Conditions for an energy difference from 2-RDM bounds: two Ga–H σ bonds and one empty orbital of gallane with its Ga–H2, Ga–H3 and Ga–H4 bonds stretched to 2.10 Å

Gallane (GaH₃, SMILES [GaH3]), with its Ga–H2, Ga–H3 and Ga–H4 bonds stretched from 1.57 to 2.10 Å. We keep 4 electrons in 5 localized RHF/def2-SVP orbitals, and freeze the other 30. Filled in the mean field: 1 = σ(Ga–H2), 2 = σ(Ga–H3). Empty: 3 = p(Ga), 4 = σ*(Ga–H2), 5 = σ*(Ga–H3).

H = Σ h_pq E_pq + ½ Σ (pq|rs)(E_pq E_rs − δ_qr E_ps), where E_pq = a_p†a_q + b_p†b_q, and a and b annihilate up and down electrons. Our bounds are for this finite model, defined by these rounded integrals, with h_pq = h_qp, (pq|rs) = (qp|rs) = (rs|pq) and all others zero. All energies are in millihartree.
h11 = −1281, h22 = −1281, h33 = −943, h44 = −948, h55 = −948, h12 = −56, h14 = 6, h15 = −35, h24 = −35, h25 = 6, h45 = −89
(11|11) = 453, (11|22) = 198, (11|33) = 254, (11|44) = 413, (11|55) = 221, (22|22) = 453, (22|33) = 254, (22|44) = 221, (22|55) = 413, (33|33) = 317, (33|44) = 264, (33|55) = 264, (44|44) = 405, (44|55) = 239, (55|55) = 405
(12|12) = 6, (13|13) = 19, (14|14) = 114, (15|15) = 15, (23|23) = 19, (24|24) = 15, (25|25) = 114, (34|34) = 18, (35|35) = 18, (45|45) = 15
(11|14) = −72, (11|15) = −22, (11|24) = 37, (11|25) = 35, (11|45) = 15, (22|14) = 35, (22|15) = 37, (22|24) = −22, (22|25) = −72, (22|45) = 15, (33|12) = 16, (33|14) = 43, (33|15) = 7, (33|24) = 7, (33|25) = 43, (33|45) = −3, (44|12) = 2, (44|14) = −64, (44|15) = −15, (44|24) = 29, (44|25) = 37, (44|45) = 11, (55|12) = 2, (55|14) = 37, (55|15) = 29, (55|24) = −15, (55|25) = −64, (55|45) = 11
(12|14) = 17, (12|15) = 4, (12|24) = 4, (12|25) = 17, (12|45) = 2, (13|23) = 12, (13|34) = 17, (13|35) = 8, (14|15) = 15, (14|24) = −8, (14|25) = 8, (14|45) = −9, (15|24) = −2, (15|25) = −8, (15|45) = 8, (23|34) = 8, (23|35) = 17, (24|25) = 15, (24|45) = 8, (25|45) = −9, (34|35) = 5

Let Δ be the energy of the lowest doublet with 3 electrons less that of the lowest singlet with 4, which is an ionization energy within these orbitals. The difference of two lower bounds only estimates Δ. A rigorous window takes each lower bound against the other state's upper bound, so its width is the sum of the two gaps. Which conditions narrow it? The variational 2-RDM (two-electron reduced density matrix) lower bound, or bootstrap, is a semidefinite program. Its unknowns are the one- and two-body moments (expectation values), and it minimizes ⟨H⟩ under conditions that the true state meets. The moments that it finds, the minimizer, need not be those of any state. They can be taken real, and averaged over spin rotations and the changes of orbitals' signs that leave H unchanged. For an open shell, averaging over rotations makes the program smaller but the bound weaker. We start with the sum rules ⟨N⟩ = 4, ⟨E_pq N⟩ = 4⟨E_pq⟩ and ⟨S²⟩ = 0 for the singlet, or ⟨N⟩ = 3, ⟨E_pq N⟩ = 3⟨E_pq⟩ and ⟨S²⟩ = ¾ for the doublet, and with ⟨O†O⟩ ≥ 0 for every O that removes two electrons (the P condition), adds two (Q) or moves one (G). At each step we try further conditions, going on to larger ones, up to a limit, if none gains much. We shortlist them by their results, and from that list keep for both states the cheapest that narrows the window at least two thirds as much as the best. Where a cost differs between the states we give the larger.

For orbital 1, say, α1 = a1†a1, β1 = b1†b1, α1′ = 1 − α1, n1 = E11, m1 = 2 − n1, q1 = n1 − 1, S1 is its spin, and s1 and d1 project on single and double occupation. Numbers are computed in floating point unless they are called proved. Proved bounds are rounded outwards. Unproved energies and gains can be off by 1 in their last digit, as we round them so that they add up. Working uses the printed numbers, an expectation value given without working uses the unrounded moments, and a 0 may be a small number rounded.

The upper bounds come from trial states. Their main configurations are given as the number of electrons in each orbital, with their weights rounded down.
With 4 electrons, the lowest singlet eigenvector is at −3480.804, with 22000 93.6%, 02020 2.6%, 20002 2.6%, 20011 0.20%, 02011 0.20%, 11200 0.12%.
With 3 electrons, the lowest doublet eigenvector is at −3107.547, with 21000 44.7%, 12000 44.7%, 02010 2.3%, 20001 2.3%, 11010 1.3%, 11001 1.3%.
They put Δ at 373.257.

Step 1. P, Q and G leave gaps of 1.447 and 2.220. So the difference of the two lower bounds has an error of −0.773, and the window on Δ has width 3.667.

We look at the singlet. We show a few of the moments, rounded, in units of 10⁻⁴. We mostly pick ones that differ a lot from the trial state's, or that a test below depends on.
moment | meaning | trial state | minimizer
n3 | electrons in p(Ga) | 45 | 112
m1m2 | holes in σ(Ga–H2) times holes in σ(Ga–H3) | 80 | 325
m1n3 | holes in σ(Ga–H2) times electrons in p(Ga) | 48 | 207
m2n3 | holes in σ(Ga–H3) times electrons in p(Ga) | 48 | 207
E21² | a pair from σ(Ga–H2) to σ(Ga–H3) | 131 | 219
E31² | a pair from σ(Ga–H2) to p(Ga) | −382 | −607
E31E32 | electrons from σ(Ga–H2) to p(Ga) and from σ(Ga–H3) to p(Ga) | −491 | −793
Against the trial state, the minimizer changes the terms of H that move no electrons by +2.25. Among the others, it saves most on moving two electrons from σ(Ga–H2) and σ(Ga–H3) to p(Ga) (−0.72), then a pair from σ(Ga–H2) to p(Ga) (−0.43), then a pair from σ(Ga–H3) to p(Ga) (−0.43).
With K = n3 + n4 + n5 electrons excited, ⟨K(K − 1)⟩/⟨K⟩ would be 1 for double excitations alone. It is 1.05 in the trial state and 1.40 in the minimizer, whose excitations come in larger bunches.

To find the numbered tests, we scan thousands of simple inequalities at the minimizer, and pick a few that it breaks, favouring short ones with a large estimated gain.

Erdahl's T1 condition is ⟨O†O + OO†⟩ ≥ 0 for any sum O of products of three annihilators. The three-body terms cancel.
(1) This tests the amplitude for moving a pair from σ(Ga–H3) to σ*(Ga–H3) with the T1 operators u = a2b2a3, v = a1b1a3 and w = a3a5b5, writing (u,v) for ⟨u†v + vu†⟩.
(u,u) = ⟨α2β2α3 + α2′β2′α3′⟩ = ⟨α3 + α2′β2′ − α2′α3 − β2′α3⟩ = 56 + 313 − 52 − 51 = 266
(v,v) = ⟨α1β1α3 + α1′β1′α3′⟩ = ⟨α3 + α1′β1′ − α1′α3 − β1′α3⟩ = 56 + 313 − 52 − 51 = 266
(w,w) = ⟨α3α5β5 + α3′α5′β5′⟩ = ⟨1 − α3 − α5 − β5 + α3α5 + α3β5 + α5β5⟩ = 10000 − 56 − 312 − 312 + 24 + 24 + 287 = 9655
(u,v) = ⟨a2†b2†b1a1⟩ = 109
(u,w) = ⟨a5†b5†b2a2⟩ = −1610
(v,w) = ⟨a5†b5†b1a1⟩ = −253
For O = 13u − 3v + 2w, (O,O) = 169(266) + 9(266) + 4(9655) − 78(109) + 52(−1610) − 12(−253) = −3218, which is impossible. The trial state gives 3847.

We look at the doublet.
moment | meaning | trial state | minimizer
d3 | p(Ga) doubly occupied | 13 | 24
q1n5 | excess electrons in σ(Ga–H2) times electrons in σ*(Ga–H3) | 179 | 100
q1q2 | excess electrons in σ(Ga–H2) times excess electrons in σ(Ga–H3) | −494 | −310
S1·S2 | spin correlation of σ(Ga–H2) and σ(Ga–H3) | −3 | 26
E41² | a pair from σ(Ga–H2) to σ*(Ga–H2) | −1406 | −1612
Against the trial state, the minimizer changes the terms of H that move no electrons by −1.31. Among the others, it saves most on moving a pair from σ(Ga–H2) to σ*(Ga–H2) (−2.35), then a pair from σ(Ga–H3) to σ*(Ga–H3) (−2.35).

(2) The spin of σ(Ga–H3) can couple to p(Ga) only while that holds one electron, and S2·S3 is −¾ in a singlet and ¼ in a triplet. So S2·S3 ≤ ¼ s3.
⟨¼ s3 − S2·S3⟩ = ¼(1) − 4 = −3.75, which is impossible. The trial state gives 0.

(3) X = α1 + α2 + β3 + α4 + α5 − 1 takes integer values, so X(X − 1) ≥ 0.
⟨½X(X − 1)⟩ = ⟨1 − α1 − α2 − β3 − α4 − α5 + α1α2 + α1β3 + α1α4 + α1α5 + α2β3 + α2α4 + α2α5 + β3α4 + β3α5 + α4α5⟩ = 10000 − 7167 − 7167 − 25 − 320 − 320 + 4599 + 3 + 26 + 159 + 3 + 159 + 26 + 1 + 1 + 14 = −8, which is impossible. The trial state gives 0.

T2 is like T1, but for products of a creator followed by two annihilators. T2′ extends T2 by letting each of its two squares add its own single annihilators, on any of the same orbitals, to O. Braces limit O to some orbitals. Three sets in braces give the orbitals for each of O's three factors. Doublet or quartet limits O to that spin. We can ask that a few orbitals have a positive reduced density matrix, with only the electron numbers and spins that the other orbitals can complete. Its higher moments are new unknowns, shared with any other condition on those orbitals.
A condition's cost is its number of Lagrange multipliers: one for an equation or inequality, and r(r + 1)/2 for each spin block with r rows, which makes 1000 for P, Q and G. Its gain is the rise in the bound when we add it and solve again.
To search for good orbitals for a type of condition, we estimate the gains of many choices for one state, solve with up to three of the most promising, and list the best for that state. Other candidates may just take the orbitals of a numbered test. In all we solve with 14 conditions, and list 8.
condition | cost | singlet's gain | doublet's gain | error | width
(3) alone | 1 | 0.000 | 0.089 | −0.684 | 3.578
(2) alone | 1 | 0.000 | 0.025 | −0.748 | 3.642
(1) with any coefficients | 6 | 0.056 | 0.000 | −0.829 | 3.611
density matrix of {1,2} | 15 | 0.021 | 0.000 | −0.794 | 3.646
density matrix of {2,3} | 15 | 0.000 | 0.025 | −0.748 | 3.642
T1 on {1,2,4} | 37 | 0.000 | 0.389 | −0.384 | 3.278
quartet T2 on {4,5}†{1,4,5}{2,4,5} | 78 | 0.430 | 0.217 | −0.986 | 3.020
T2′ on {3,4} | 81 | 0.000 | 0.028 | −0.745 | 3.639
We keep quartet T2 on {4,5}†{1,4,5}{2,4,5}, and the gaps become 1.017 and 2.003. The window is narrower, but the two errors cancel less well than before.

Step 2. The doublet has the larger gap. The unit is now 10⁻⁵.
moment | meaning | trial state | minimizer
d3 | p(Ga) doubly occupied | 132 | 224
q1q2 | excess electrons in σ(Ga–H2) times excess electrons in σ(Ga–H3) | −4940 | −3443
S1·S2 | spin correlation of σ(Ga–H2) and σ(Ga–H3) | −25 | −331
S2·S3 | spin correlation of σ(Ga–H3) and p(Ga) | 0 | 45
E41² | a pair from σ(Ga–H2) to σ*(Ga–H2) | −14057 | −15853

The negative eigenvalues of the whole T1 matrix, over spin orbitals, add up to −2349 in those units, with most weight on products of the orbitals 114 (23%), 225 (23%), 115 (11%) and 224 (11%). Those of T2 add up to −10812, led by 4†14 (5%), 5†25 (5%), 1†22 (5%) and 2†11 (5%).

(4) X = β2 + α3 − β3 takes integer values, so X(X − 1) ≥ 0.
⟨½X(X − 1)⟩ = ⟨β3 + β2α3 − β2β3 − α3β3⟩ = 226 + 30 − 60 − 224 = −28, which is impossible. The trial state gives 0.

(5) The spin of σ(Ga–H2) can couple to p(Ga) only while that holds one electron. So S1·S3 ≤ ¼ s3.
⟨¼ s3 − S1·S3⟩ = ¼(3) − 45 ≈ −44, which is impossible. The trial state gives 0.

We solve with 15 conditions, and list 7.
condition | cost | singlet's gain | doublet's gain | error | width
(4) alone | 1 | 0.000 | 0.027 | −0.959 | 2.993
density matrix of {1,3} | 15 | 0.001 | 0.028 | −0.959 | 2.991
(4) for every choice of orbitals | 20 | 0.000 | 0.059 | −0.927 | 2.961
T1 on {1,3,4} | 37 | 0.003 | 0.000 | −0.989 | 3.017
T1 on {1,2,4} | 37 | 0.000 | 0.274 | −0.712 | 2.746
T2′ on {2,3} | 81 | 0.000 | 0.028 | −0.958 | 2.992
density matrix of {1,2,4} | 91 | 0.172 | 0.897 | −0.261 | 1.951
We keep the density matrix of {1,2,4}, and the gaps become 0.845 and 1.106.

Step 3. The doublet has the larger gap.
moment | meaning | trial state | minimizer
d3 | p(Ga) doubly occupied | 132 | 251
n3 | electrons in p(Ga) | 264 | 512
S1·S2 | spin correlation of σ(Ga–H2) and σ(Ga–H3) | −25 | −212
S1·S3 | spin correlation of σ(Ga–H2) and p(Ga) | 0 | 31
E52² | a pair from σ(Ga–H3) to σ*(Ga–H3) | −14057 | −15248

(6) W = 2 S3·S4 − 3 S1·S3 vanishes unless p(Ga) has an unpaired electron. If only orbital 4 has one too, W ≥ −3/2, and if only 1 has, W ≥ −¾. If both have, W is −¼ in the quartet and ¼ ± ½√19 in the doublets. So, rounding down, W ≥ −2 s3.
⟨2 s3 + 2 S3·S4 − 3 S1·S3⟩ = 2(10) + 2(3) − 3(31) = −67, which is impossible. The trial state gives 0.

(7) The spin of σ*(Ga–H3) can couple to p(Ga) only while that holds one electron. So S3·S5 ≤ ¼ s3.
⟨¼ s3 − S3·S5⟩ = ¼(10) − 17 = −14.5, which is impossible. The trial state gives 0.

We solve with 10 conditions, and list 6.
condition | cost | singlet's gain | doublet's gain | error | width
(7) alone | 1 | 0.000 | 0.008 | −0.253 | 1.943
doublet T2 on {3}†{3}{1,2,4,5} | 36 | 0.004 | 0.049 | −0.216 | 1.898
T1 on {1,4,5} | 37 | 0.000 | 0.000 | −0.261 | 1.951
(6) for every choice of orbitals | 60 | 0.001 | 0.029 | −0.233 | 1.921
density matrix of {1,3,4} | 91 | 0.011 | 0.036 | −0.236 | 1.904
density matrix of {1,2,5} | 91 | 0.145 | 0.525 | +0.119 | 1.281
We keep the density matrix of {1,2,5}, and the gaps become 0.700 and 0.581.

Step 4. The singlet has the larger gap. The unit is now 10⁻⁴.
moment | meaning | trial state | minimizer
m1m2 | holes in σ(Ga–H2) times holes in σ(Ga–H3) | 80 | 158
m1n3 | holes in σ(Ga–H2) times electrons in p(Ga) | 48 | 107
m2n3 | holes in σ(Ga–H3) times electrons in p(Ga) | 48 | 107
E31E32 | electrons from σ(Ga–H2) to p(Ga) and from σ(Ga–H3) to p(Ga) | −491 | −595
E51E42 | electrons from σ(Ga–H2) to σ*(Ga–H3) and from σ(Ga–H3) to σ*(Ga–H2) | 528 | 741

We solve with 20 conditions, and list 8.
condition | cost | singlet's gain | doublet's gain | error | width
T1 on {1,2,3} | 37 | 0.000 | 0.000 | +0.119 | 1.281
quartet T2 on {1,4}†{1,4,5}{2,4,5} | 78 | 0.102 | 0.000 | +0.017 | 1.179
density matrix of {1,2,3} | 91 | 0.203 | 0.049 | −0.035 | 1.029
doublet T2 on {1,2}†{1,2}{4,5} | 136 | 0.007 | 0.000 | +0.112 | 1.274
T1 on {1,2,4,5} | 220 | 0.173 | 0.202 | +0.148 | 0.906
density matrices of {1,2,3}, {1,4,5} and {2,4,5} | 273 | 0.393 | 0.085 | −0.189 | 0.803
doublet T2 on {1,2,4}†{2,5}{1,2,5} | 300 | 0.028 | 0.000 | +0.091 | 1.253
T2′ on {1,2,4,5}†{1}{2,4} | 336 | 0.015 | 0.000 | +0.104 | 1.266
We keep T1 on {1,2,4,5}, and the gaps become 0.527 and 0.379. The window is narrower, but the two errors cancel less well than before.

Step 5. The singlet has the larger gap.
moment | meaning | trial state | minimizer
m1m2 | holes in σ(Ga–H2) times holes in σ(Ga–H3) | 80 | 153
m1n3 | holes in σ(Ga–H2) times electrons in p(Ga) | 48 | 111
m2n3 | holes in σ(Ga–H3) times electrons in p(Ga) | 48 | 111
E31E32 | electrons from σ(Ga–H2) to p(Ga) and from σ(Ga–H3) to p(Ga) | −491 | −596
E51E42 | electrons from σ(Ga–H2) to σ*(Ga–H3) and from σ(Ga–H3) to σ*(Ga–H2) | 528 | 664

We solve with 9 conditions, and list 4.
condition | cost | singlet's gain | doublet's gain | error | width
T2′ on {1,2} | 81 | 0.000 | 0.000 | +0.148 | 0.906
T1 on {1,3,4,5} | 220 | 0.131 | 0.000 | +0.017 | 0.775
T1 on {1,2,3,4} | 220 | 0.000 | 0.000 | +0.148 | 0.906
quartet T2 on {1,2,4,5} | 300 | 0.461 | 0.115 | −0.198 | 0.330
We keep quartet T2 on {1,2,4,5}, and the gaps become 0.066 and 0.264. The window is narrower, but the two errors cancel less well than before.

For comparison, P, Q and G would leave 0.150 and 0.730 with all of T1 at a cost of 875, or 0.007 and 0.048 with all of T2′ at a cost of 10455.

For the member of the multiplet with Sz = S, which S₊ annihilates, instead of the average over rotations, P, Q and G alone would cost 2795 and leave an energy gap of 0.005 for the doublet.

For the conditions that we kept, the Lagrange multipliers write H as a constant plus terms with nonnegative expectation values (a sum-of-squares certificate, too long to print). Rounding them and the trial states, checking in exact arithmetic and rounding the result outwards proves −3480.871 ≤ E(singlet) ≤ −3480.803 and −3107.812 ≤ E(doublet) ≤ −3107.547.
So 372.991 ≤ Δ ≤ 373.324.